Two-electron density-matrix bounds for thiirane (C₂H₄S), (10e, 10o)

The model geometry is C2v, with these bond lengths in Å: C1–C2 1.48; each C–S 1.81; C1–H1, C1–H2, C2–H3, C2–H4 1.09. Angle: H1–C1–C2 118°. Dihedral: S–C1–C2–H3 −107°. H is the Coulomb Hamiltonian of 10 electrons in the 10 natural orbitals of a ¹A₁ CASSCF/def2-SVP solution, with 11 inner orbitals (6 a₁, 2 b₁, 3 b₂) kept full. This finite model is defined by its integrals in double precision, and its lower bounds say nothing about the continuum.

Orbitals (C2v labels; main atomic weights):
1 (a₁): σ(C–C, C–H); C 2s 44%, H 1s 35%
2 (b₂): σ(C–H); H 1s 43%, C 2s 30%
3 (b₁): σ(C–H); C 2p 61%, H 1s 38%
4 (a₂): σ(C–H); C 2p 51%, H 1s 49%
5 (a₁): σ(C1–C2); C 2p 87%, H 1s 11%
6 (b₂): σ*(C1–C2); C 2p 49%, C 2s 38%
7 (a₁): σ*(C–H); H 1s 51%, C 2s 29%
8 (b₁): σ*(C–H); H 1s 58%, C 2p 31%, non-valence 10%
9 (a₂): σ*(C–H); H 1s 49%, C 2p 46%
10 (b₂): σ*(C–C, C–H); H 1s 46%, C 2p 39%

The determinant Φ with occupations |2222200000⟩ lies at −475.3783 hartree. E is H's lowest singlet eigenvalue, in millihartree (mEh) from there, and −E will be called the correlation energy. How closely does each positivity condition bound E, and what does it forbid?

Energy bounds are rounded outwards (lower ones down, upper ones up). The gaps and percentages that follow come from the printed numbers, and are rounded down where marked ≥.

⟨H⟩ is linear in the one- and two-electron density matrices (the moments), so its minimum under conditions that every state obeys is a lower bound, here certified in interval arithmetic. The minimizing moments are called the optimum. With annihilators a, occupations n = a†a and their total N, ⟨B†B⟩ ≥ 0 for any linear combination B of monomials aa (D), a†a† (Q) or a†a (G). For aaa (T1) or a†aa (T2), the three-electron terms cancel in ⟨B†B + BB†⟩ ≥ 0. The moments are spin-invariant, and obey the sum rules ⟨X(N − 10)⟩ = ⟨XS_z⟩ = 0 for X = 1 or a†a. So the 10 electrons form 15 singlet and 30 triplet pairs, as do the 10 holes. The 719 distinct moments fill blocks of these sizes.
operators | A₁ | A₂ | B₁ | B₂
D, Q, spin 0 | 18 | 12 | 12 | 13
D, Q, spin 1 | 8 | 12 | 12 | 13
G, spin 0 | 26 | 24 | 24 | 26
G, spin 1 | 26 | 24 | 24 | 26
T1, spin 1/2 | 83 | 82 | 82 | 83
T1, spin 3/2 | 28 | 32 | 32 | 28
T2, spin 1/2 | 252 | 248 | 248 | 252
T2, spin 3/2 | 111 | 114 | 114 | 111

H couples Φ by V = 123 mEh to a function with occupations |2211200110⟩ that lies Δ = 2304 above it, so those two alone reach about Δ/2 − √(V² + Δ²/4) = −6.5. Full CI (4,936 ¹A₁ functions) gives a state Ψ with the leading weights |2222200000⟩ 0.952, |2211200110⟩ 0.0040, |2222020000⟩ 0.0032, |1222120000⟩ 0.0020, |2122101001⟩ 0.0018, |2121201100⟩ 0.0018 and occupations 1.984, 1.983, 1.980, 1.978, 1.977, 0.022, 0.019, 0.019, 0.019, 0.018. Ψ proves E ≤ −96.4894 and is numerically exact, so a lower bound's gap to that is its own slack. Among cheaper upper bounds, CISD (98 functions) gives −92.6, CISDT (522 functions) gives −92.9 and CISDTQ (1,694 functions) gives −96.421.

In the ladder, Pauli caps each spin orbital at one electron. An eigenvalue is the least value of a condition's mean square over B with coefficients of norm 1, and the last column has those below −10⁻⁵ of the next two conditions, at each optimum.
conditions | E ≥ | gap | gap over −E | seconds | eigenvalues
D | −7581 | 7484.5106 | 7757% | 0.4 | Q −3.9, G −20
D+Pauli | −5454 | 5357.5106 | 5552% | 0.5 | Q −1.0, G −7.0
DQ | −2008 | 1911.5106 | 1981% | 0.6 | G −4.0, T1 −0.50
DG | −110.53 | 14.0406 | 15% | 0.9 | Q −0.023, T1 −0.020
DQG | −107.14 | 10.6506 | 11% | 1.2 | T1 −0.0048, T2 −0.0078
DQG+T1 | −98.94 | 2.4506 | 2.5% | 2.6 | T2 −0.0023
DQG+T2 | −96.6828 | 0.1934 | 0.20% | 16 | –
DQG+T1+T2 | −96.6828 | 0.1934 | 0.20% | 19 | –

D alone lets orbital 2 [σ(C–H)] hold 4.55 electrons, and Pauli closes 28% of the D gap.

The D+Pauli optimum violates Q, for example on orbitals 1 [σ(C–C, C–H)] and 2 [σ(C–H)]. For B = a†₁↑a†₂↑, B†B = (1−n₁↑)(1−n₂↑) = 1 − n₁↑ − n₂↑ + n₁↑n₂↑ has the rounded mean 0.000 in Ψ, but −0.916 in that optimum. In all, Q closes 64% of the D+Pauli gap. Imposing this inequality alone gives E ≥ −5447, or 0.2% of the gain from Q. All of Q on these 2 orbitals gives E ≥ −5242, or 6.2% of that gain.

The DQ optimum violates G, for example on orbitals 8, 9 [σ*(C–H)]. For B = a†₈↑a₉↑, B†B = (1−n₈↑)n₉↑ = n₉↑ − n₈↑n₉↑ has the mean 0.009 in Ψ, but −1.494 in that optimum. In all, G closes 99.4% of the DQ gap. Imposing this inequality alone gives E ≥ −2006, or 0.1% of the gain from G. All of G on these 2 orbitals gives E ≥ −2006, or 0.1% of that gain.

The DG optimum violates Q, for example on orbitals 4 [σ(C–H)], 5 [σ(C1–C2)] and 6 [σ*(C1–C2)]. Take B₁ = a†₆↑a†₆↓, B₂ = a†₄↑a†₄↓ and B₃ = a†₅↑a†₅↓.
rounded mean of | Ψ | DG
B₁†B₁ = (1−n₆↑)(1−n₆↓) = 1 − n₆↑ − n₆↓ + n₆↑n₆↓ | 0.9843 | 0.9852
B₂†B₂ = (1−n₄↑)(1−n₄↓) = 1 − n₄↑ − n₄↓ + n₄↑n₄↓ | 0.0034 | 0.0070
B₃†B₃ = (1−n₅↑)(1−n₅↓) = 1 − n₅↑ − n₅↓ + n₅↑n₅↓ | 0.0061 | 0.0048
B₁†B₂ = a₆↓a₆↑a†₄↑a†₄↓ = a†₄↑a†₄↓a₆↓a₆↑ | −0.0094 | −0.0131
B₁†B₃ = a₆↓a₆↑a†₅↑a†₅↓ = a†₅↑a†₅↓a₆↓a₆↑ | −0.0572 | −0.0622
B₂†B₃ = a₄↓a₄↑a†₅↑a†₅↓ = a†₅↑a†₅↓a₄↓a₄↑ | 0.0013 | −0.0060
For B = B₁ + 6B₂ + 9B₃, the last column gives ⟨B†B⟩ = 0.9852 + 36×0.0070 + 81×0.0048 − 12×0.0131 − 18×0.0622 − 108×0.0060 = −0.2988, against 0.5988 in Ψ. In all, Q closes 24% of the DG gap. Imposing this 3×3 block alone gives E ≥ −110.51, or 0.6% of the gain from Q. All of Q on these 3 orbitals gives E ≥ −110.51, or 0.6% of that gain.

The DQG optimum violates T1, for example on orbitals 1 [σ(C–C, C–H)], 5 [σ(C1–C2)], 6 [σ*(C1–C2)] and 10 [σ*(C–C, C–H)]. Take B₁ = a₁₀↑a₅↓a₅↑, B₂ = a₆↑a₁↓a₁↑ and B₃ = a₆↑a₅↓a₅↑, with {B₁†, B₂} = 0 (braces are anticommutators).
rounded mean of | Ψ | DQG
{B₁†, B₁} = n₅↑n₅↓n₁₀↑ + (1−n₅↑)(1−n₅↓)(1−n₁₀↑) = 1 − n₅↑ − n₅↓ − n₁₀↑ + n₅↑n₅↓ + n₅↑n₁₀↑ + n₅↓n₁₀↑ | 0.0093 | 0.0069
{B₂†, B₂} = n₁↑n₁↓n₆↑ + (1−n₁↑)(1−n₁↓)(1−n₆↑) | 0.0073 | 0.0056
{B₃†, B₃} = n₅↑n₅↓n₆↑ + (1−n₅↑)(1−n₅↓)(1−n₆↑) | 0.0056 | 0.0046
{B₁†, B₃} = [n₅↑n₅↓ − (1−n₅↑)(1−n₅↓)]a†₁₀↑a₆↑ = −(1 − n₅↑ − n₅↓)a†₁₀↑a₆↑ | −0.0060 | −0.0058
{B₂†, B₃} = [n₆↑ + (1−n₆↑)]a†₁↑a†₁↓a₅↓a₅↑ = a†₁↑a†₁↓a₅↓a₅↑ | 0.0021 | 0.0038
For B = B₁ − B₂ + 2B₃, the last column gives ⟨B†B + BB†⟩ = 0.0069 + 0.0056 + 4×0.0046 − 4×0.0058 − 4×0.0038 = −0.0075, against 0.0066 in Ψ. In all, T1 closes 77% of the DQG gap. Imposing this 3×3 block alone gives E ≥ −107.10, or 0.5% of the gain from T1. All of T1 on these 4 orbitals gives E ≥ −106.88, or 3.2% of that gain.

The DQG optimum violates T2, for example on orbitals 5 [σ(C1–C2)], 6 [σ*(C1–C2)] and 10 [σ*(C–C, C–H)]. Take B₁ = a†₆↓a₁₀↑a₅↑ and B₂ = a†₆↓a₆↑a₅↑.
rounded mean of | Ψ | DQG
{B₁†, B₁} = n₅↑(1−n₆↓)n₁₀↑ + (1−n₅↑)n₆↓(1−n₁₀↑) = n₆↓ − n₅↑n₆↓ + n₅↑n₁₀↑ − n₆↓n₁₀↑ | 0.0099 | 0.0081
{B₂†, B₂} = n₅↑n₆↑(1−n₆↓) + (1−n₅↑)(1−n₆↑)n₆↓ | 0.0037 | 0.0013
{B₁†, B₂} = [n₅↑(1−n₆↓) − (1−n₅↑)n₆↓]a†₁₀↑a₆↑ = (n₅↑ − n₆↓)a†₁₀↑a₆↑ | −0.0053 | −0.0052
In the last column the cross term's size exceeds the Cauchy–Schwarz limit √(0.0081×0.0013) = 0.0032. For B = B₁ + 2B₂, ⟨B†B + BB†⟩ = 0.0081 + 4×0.0013 − 4×0.0052 = −0.0075, against 0.0035 in Ψ. In all, T2 closes 98% of the DQG gap. Imposing this 2×2 block alone gives E ≥ −107.01, or 1.2% of the gain from T2. All of T2 on these 3 orbitals gives E ≥ −107.00, or 1.3% of that gain.

T2 closes 92% of the DQG+T1 gap. Its eigenvalue −0.0023 at that optimum belongs to B = 0.24 a†₉↑a₈↑a₄↑ + 0.23 n₉↑a₃↑ + 0.23 a†₈↑a₉↑a₄↑ − 0.23 a†₃↓a₄↓a₄↑ + 0.20 a†₄↓a₄↑a₃↓ + …

The optima's moments, here and above, are uncertified. In this selection, n with no arrow counts both spins, and S is an orbital's spin.
rounded mean of | Ψ | DQG+T1+T2 | DQG+T1 | DQG | DQ
n₁ | 1.984 | 1.984 | 1.984 | 1.981 | 1.000
n₂ | 1.983 | 1.982 | 1.982 | 1.979 | 1.000
n₃ | 1.980 | 1.980 | 1.980 | 1.979 | 1.000
n₄ | 1.978 | 1.978 | 1.976 | 1.976 | 1.000
n₅ | 1.977 | 1.977 | 1.975 | 1.975 | 1.000
n₆ | 0.022 | 0.022 | 0.023 | 0.024 | 1.000
n₇ | 0.019 | 0.019 | 0.021 | 0.021 | 1.000
n₈ | 0.019 | 0.019 | 0.020 | 0.023 | 1.000
n₉ | 0.019 | 0.019 | 0.019 | 0.021 | 1.000
n₁₀ | 0.018 | 0.019 | 0.019 | 0.022 | 1.000
a†₆↑a†₆↓a₅↓a₅↑ | −0.057 | −0.057 | −0.057 | −0.060 | −0.112
a†₉↑a†₉↓a₄↓a₄↑ | −0.035 | −0.035 | −0.037 | −0.037 | −0.106
a†₈↑a†₈↓a₃↓a₃↑ | −0.034 | −0.034 | −0.039 | −0.041 | −0.109
S₃·S₄ | −0.004 | −0.004 | −0.003 | −0.003 | 1.496

So −96.6828 ≤ E ≤ −96.4894. CISD provably holds at least 92.6/107.14 ≥ 86.4% of the correlation energy by DQG, and 92.6/96.6828 ≥ 95.7% by DQG+T1+T2.